Chiral Rabi model with a cross-Kerr term: fourth level of a sector

A doublet (σz = ±1, σ₊ = σ₋† = |↑⟩⟨↓|) couples to untruncated oscillators a and b. In units of a's quantum,
H = a†a + 0.5b†b + 0.1σz + 0.25a†a b†b + 0.4(aσ₊ + a†σ₋) + 0.4(b†σ₊ + bσ₋).
Enclose the fourth-lowest eigenvalue E among the states that H connects to |0,0,↓⟩ (no quanta in a, none in b).

Bounds are rounded outwards (lower ones down, upper ones up). Gaps and percentage errors come from the printed numbers.

aσ₊ annihilates |0,0,↓⟩, and b†σ₊ and a†σ₋ alternately generate |0,0,↓⟩, |0,1,↑⟩, |1,1,↓⟩, |1,2,↑⟩, |2,2,↓⟩, …. In this chain d(n) = ⟨n|H|n⟩ and β(n) = ⟨n−1|H|n⟩², counting sites from 0.
|j,j,↓⟩: d(2j) = j + 0.5j − 0.1 + 0.25j² = 0.25j² + 1.5j − 0.1, β(2j) = 0.16j.
|j,j+1,↑⟩: d(2j+1) = j + 0.5(j+1) + 0.1 + 0.25j(j+1) = 0.25j² + 1.75j + 0.6, β(2j+1) = 0.16(j+1).
Thus d = −0.1, 0.6, 1.65, 2.6, 3.9, 5.1, 6.65, 8.1, … and β = 0, 0.16, 0.16, 0.32, 0.32, 0.48, 0.48, 0.64, ….

For any weight q > 0, a link can lower the energy by at most qψ(n)² + (β/q)ψ(n−1)², by a completed square. So H ≥ diag R, with R(n) = d(n) − q(n) − β(n+1)/q(n+1) and q(0) = 0. For the tail, q(2j) = 0.4j and q(2j+1) = 0.4(j+1) give
R(2j) = 0.25j² + 1.5j − 0.1 − 0.4j − 0.4 = 0.25j² + 1.1j − 0.5,
R(2j+1) = 0.25j² + 1.75j + 0.6 − 0.4(j+1) − 0.4 = 0.25j² + 1.35j − 0.2.
Beyond site 6, R(n) ≥ R(7) = 6.1 ≥ x = 2.644, so there the pivots of H − x, eliminated inwards by p(n) = d(n) − x − β(n+1)/p(n+1), are at least q(n). From q(7) = 1.6, rounding down:
p(6): 4.006 − 0.64/1.6 → 3.606
p(5): 2.456 − 0.48/3.606 → 2.322
p(4): 1.256 − 0.48/2.322 → 1.049
p(3): −0.044 − 0.32/1.049 → −0.35
p(2): −0.994 + 0.32/0.35 → −0.08
p(1): −2.044 + 0.16/0.08 → −0.044
p(0): −2.744 + 0.16/0.044 → 0.892
With three negative pivots, Sylvester's law of inertia allows at most three levels below x, so E ≥ 2.644.

Cutting the chain after site 6 can only raise each level (Ritz). At x = 2.646, rounding up:
p(6): 4.004 → 4.004
p(5): 2.454 − 0.48/4.004 → 2.335
p(4): 1.254 − 0.48/2.335 → 1.049
p(3): −0.046 − 0.32/1.049 → −0.351
p(2): −0.996 + 0.32/0.351 → −0.084
p(1): −2.046 + 0.16/0.084 → −0.141
p(0): −2.746 + 0.16/0.141 → −1.611
Four are negative, so E < 2.646.

Likewise, with more digits and enough sites to converge, for levels 1 to 5:
level | uncoupled | lower | upper
1 | −0.1 | −0.2975 | −0.2974
2 | 0.6 | 0.6304 | 0.6305
3 | 1.65 | 1.5098 | 1.5099
4 | 2.6 | 2.6449 | 2.6450
5 | 3.9 | 3.7870 | 3.7871
Levels 2 and 3 stay at least 0.879 apart.

Levels 3 to 5 have the mean spacing D ≈ 1.14. Each row is a separate certificate, whose pivots keep more digits than the worked ones.
last site kept | lower (pivots) | upper (chain cut there) | gap/D | time
3 | 2.57 | 2.88 | 0.27 | 3 ms
4 | 2.607 | 2.677 | 0.061 | 3 ms
5 | 2.6401 | 2.6467 | 0.0058 | 4 ms
6 | 2.64480 | 2.64501 | 1.8e-4 | 4 ms
7 | 2.6449465 | 2.6449510 | 3.9e-6 | 3 ms
8 | 2.644949990 | 2.644950046 | 4.9e-8 | 3 ms

The uncertified eigenvector's largest weights are 58% on |1,2,↑⟩, 22% on |1,1,↓⟩ and 17% on |2,2,↓⟩, with ⟨a†a⟩ ≈ 1.18, ⟨b†b⟩ ≈ 1.78 and ⟨σz⟩ ≈ 0.214. Second-order perturbation theory about site 3 gives 2.6 + 0.32/0.95 − 0.32/1.3 ≈ 2.691, which is too high by 4.0% of D.